Spectral gap of a quantum graph with ten vertices and 16 wires

The wires are FG, FJ of length 1; BC, CD, EF, GH, GJ, HJ of length 2; AC, AD, BE, DH, EI, FI of length 3; AB, IJ of length 4. The Hamiltonian is −d²/dx², with ψ continuous and outgoing slopes that add up to zero at each vertex, so λ₁ = 0. Bound the gap λ₂. How far does it rise when two vertices are merged?

Bounds are rounded outwards (lower ones down, upper ones up). Percentages and ratios come from the printed bounds.

No single cut disconnects the graph, so rearrangement compares it with a ring of the same length 40: λ₂ ≥ π²/400 ≥ 0.0246.

From above, take ψ linear on each wire, with A = 9, B = 6, C = 8, D = 6, E = −3, F = −6, G = −6, H = −3, I = −7, J = −6.

wire | ℓ | ∫ψ′² | ∫ψ | ∫ψ²
AB | 4 | 9/4 | 30 | 228
AC | 3 | 1/3 | 51/2 | 217
AD | 3 | 3 | 45/2 | 171
BC | 2 | 2 | 14 | 296/3
BE | 3 | 27 | 9/2 | 27
CD | 2 | 2 | 14 | 296/3
DH | 3 | 27 | 9/2 | 27
EF | 2 | 9/2 | −9 | 42
EI | 3 | 16/3 | −15 | 79
FG | 1 | 0 | −6 | 36
FI | 3 | 1/3 | −39/2 | 127
FJ | 1 | 0 | −6 | 36
GH | 2 | 9/2 | −9 | 42
GJ | 2 | 0 | −12 | 72
HJ | 2 | 9/2 | −9 | 42
IJ | 4 | 1/4 | −26 | 508/3
all | 40 | 83 | 7/2 | 4538/3

With its mean removed, λ₂ ≤ 83/(4538/3 − (7/2)²/40) = 39840/725933 ≤ 0.05489.

On all such functions, ∫ψ′² − 0.054∫ψ² has the diagonal (0.7367, 0.9213, 1.207, 1.023, 1.023, 2.707, 1.91, 1.207, 0.7367, 2.088) and the off-diagonals −1.009 for ℓ = 1, −0.518 for ℓ = 2, −0.3603 for ℓ = 3 and −0.286 for ℓ = 4. Of its pivots 0.737, 0.810, 0.497, −0.491, 1.28, 2.50, 1.50, 1.20, 0.499, 0.020, one is negative, so these functions' gap exceeds 0.054. The rest of a general ψ vanishes at the vertices, adds its energy without a cross term, and costs at least π²/16. By Cauchy–Schwarz, 1/λ₂ ≤ 1/0.054 + 16/π², so λ₂ ≥ 0.04965. Dividing the wires into equal elements, the same two arguments give:

length | nodes | lower | upper | width/upper | time
1 | 34 | 0.05228 | 0.05257 | 0.55% | 3 ms
1/2 | 74 | 0.052323 | 0.052393 | 0.13% | 4 ms
1/4 | 154 | 0.052332 | 0.052350 | 0.034% | 20 ms
1/8 | 314 | 0.0523347 | 0.0523392 | 0.0086% | 80 ms

On a wire of length ℓ, a solution of energy k² is fixed by its end values, which allows an exact count. The number of levels below k² is Σ⌊kℓ/π⌋ plus the number of negative Gaussian pivots of the vertex matrix with diagonal Σ cot kℓ and off-diagonals −1/sin kℓ.

Here every kℓ is below π, so only the pivots count.

k | pivots, A to J | count
0.22876 | 3.21, 3.53, 2.15, −2.27, 5.55, 10.9, 6.58, 5.23, 2.16, 0.00084 | 1
0.22877 | 3.21, 3.53, 2.15, −2.27, 5.55, 10.9, 6.58, 5.23, 2.16, −3.8×10⁻⁵ | 2

The count alone gives 0.0523311 ≤ λ₂ ≤ 0.0523358, and its lower bound is 2.1 times the first one. The elements' best lower bound is sharper, so in all 0.0523347 ≤ λ₂ ≤ 0.0523358.

Merging is one constraint, so the new gap lies between λ₂ and λ₃. The same count gives λ₃ ≤ 0.1776, and is repeated for eight of the 45 pairs, starting where the trial ψ differs most.

merged | trial ψ at its vertices | new λ₂ ≥ | new λ₂ ≤ | change of midpoint
A with I | 9, −7 | 0.13618 | 0.13619 | +160%
C with G | 8, −6 | 0.12198 | 0.12199 | +133%
B with F | 6, −6 | 0.10469 | 0.10470 | +100%
C with E | 8, −3 | 0.093195 | 0.093196 | +78%
E with I | −3, −7 | 0.057124 | 0.057125 | +9.2%
E with J | −3, −6 | 0.054586 | 0.054587 | +4.3%
A with C | 9, 8 | 0.052981 | 0.052982 | +1.2%
F with G | −6, −6 | 0.052407 | 0.052408 | +0.14%

Among these, the largest rise is 160%, for A with I.